Quantum bond vibrations in a C₁₄H₁₀⁻ skeleton with one four-membered ring and two six-membered rings

In a Su–Schrieffer–Heeger model without Coulomb terms, 15 π electrons in all, each of spin ½, move on 14 carbon atoms, bonded along 1–2–3–4–5–6–7–8–3, 1–4, 7–9–10–11–12–13–14–9. The one-electron matrix h has −t on each of the 16 bonds, and each t is the coordinate of its own untruncated oscillator, with the potential (t − 1)²/κ and the quantum ω. In units of an unstrained bond's hopping, κ = 0.5 and ω = 0.2. Enclose the ground energy E, counted from the free oscillators' zero-point energy.

Bounds are rounded outwards (lower ones down, upper ones up), and both terms of a bond's energy are rounded so as to lower it. The tables' gaps come from the printed numbers.

At t = 1, det(x + h) = (x − 1)(x + 1)(x¹² − 15x¹⁰ + 81x⁸ − 193x⁶ + 202x⁴ − 78x² + 4). The occupied Hückel levels are −2.420, −2.115, −1.589, −1.156, −1.000, −0.868, −0.245, 0.245, the last singly, which before rounding give −18.539. A Lewis structure that doubles 1–2, 3–8, 4–5, 6–7, 9–14, 10–11, at t = 1.5, gives E ≤ −6·2.5 = −15.

At any geometry the electrons' energy is at least −tr|X| + μ, with X = h − μ, and tr|X| ≤ tr(A + XA⁻¹X)/2 for every matrix A > 0. That is quadratic in the t's, so H lies above a set of softened harmonic oscillators. For μ = 0 and a diagonal A, each atom adds −A/2. A bond gains −ct², with c the mean of 1/A on its two atoms, and its ground energy is −c/(1 − κc) + (ω/2)(√(1 − κc) − 1).
A = 2, as in McClelland's bound, gives E ≥ −14·1 − 16(0.6667 + 0.0134) = −24.8816. Better, take A = 1.9 on the ten atoms with two bonds and 2.3 on the four atoms with three bonds:
six bonds of type 2–2: c = 10/19, 1 − κc = 14/19, energy −0.7143 − 0.0142
eight bonds of type 2–3: c = 210/437, 1 − κc = 332/437, energy −0.6326 − 0.0129
two bonds of type 3–3: c = 10/23, 1 − κc = 18/23, energy −0.5556 − 0.0116
So E ≥ −(10·1.9 + 4·2.3)/2 − 6·0.7285 − 8·0.6455 − 2·0.5672 = −24.7694.

From above, relaxing the bonds to t = 1 + κp, with p the bond order, moves the levels to −3.07, −2.73, −2.04, −1.53, −1.34, −1.16, −0.40, 0.40, at an elastic cost of 2.803. From the unrounded levels, that determinant gives E ≤ −21.332, and mixing in states with one phonon and one electron–hole pair gives E ≤ −21.413 (30 ms). The tables give upper minus lower bound relative to the upper bound's gain over Hückel, here 2.874. The choice A = |X|, with μ at the Fermi level, makes the inequality exact at one geometry, but here μ lies on the half-filled level, so |X| is singular. The first two rows are worked above, and the last bound is a separate certificate with a full matrix A.
A | E ≥ | gap
a number | −24.8816 | 121%
by number of bonds | −24.7694 | 117%
optimized (10 ms) | −21.885 | 16%

The optimized A leaves frequencies of 0.39, 0.65, 0.67, 0.70, 0.73, 0.75, 0.76, 0.77, 0.79, 0.80, 0.83, 0.84, 0.84, 0.85, 0.87, 0.89 times ω. Against the determinant it loses 0.553, 30% of that in the potential's minimum and 70% in zero-point energy, while the phonon admixture gains 0.081. Uncertified:
bonds | relaxed t | mean t in the lower bound
1–2 | 1.36 | 1.35
1–4, 7–9 | 1.19 | 1.19
2–3 | 1.17 | 1.18
3–4 | 1.20 | 1.20
3–8 | 1.35 | 1.34
4–5 | 1.32 | 1.32
5–6, 11–12, 12–13 | 1.33 | 1.32
6–7 | 1.29 | 1.29
7–8 | 1.28 | 1.28
9–10, 9–14 | 1.30 | 1.30
10–11, 13–14 | 1.34 | 1.34

one change | range of relaxed t | E ≥, optimized A | E ≤ | gap
ω = 0.03 | as above | −21.527 | −21.345 | 6.5%
ω = 0.3 | as above | −22.072 | −21.448 | 21%
ω = 0.5 | as above | −22.417 | −21.509 | 31%
ω = 1 | as above | −23.196 | −21.629 | 51%
κ = 0.1 | 1.04 to 1.07 | −19.272 | −19.116 | 27%
κ = 0.2 | 1.07 to 1.14 | −19.939 | −19.691 | 22%
κ = 0.3 | 1.11 to 1.21 | −20.593 | −20.266 | 19%
κ = 1.2 | 1.38 to 1.91 | −26.355 | −25.422 | 14%
κ = 1.5 | 1.45 to 2.16 | −28.269 | −27.141 | 13%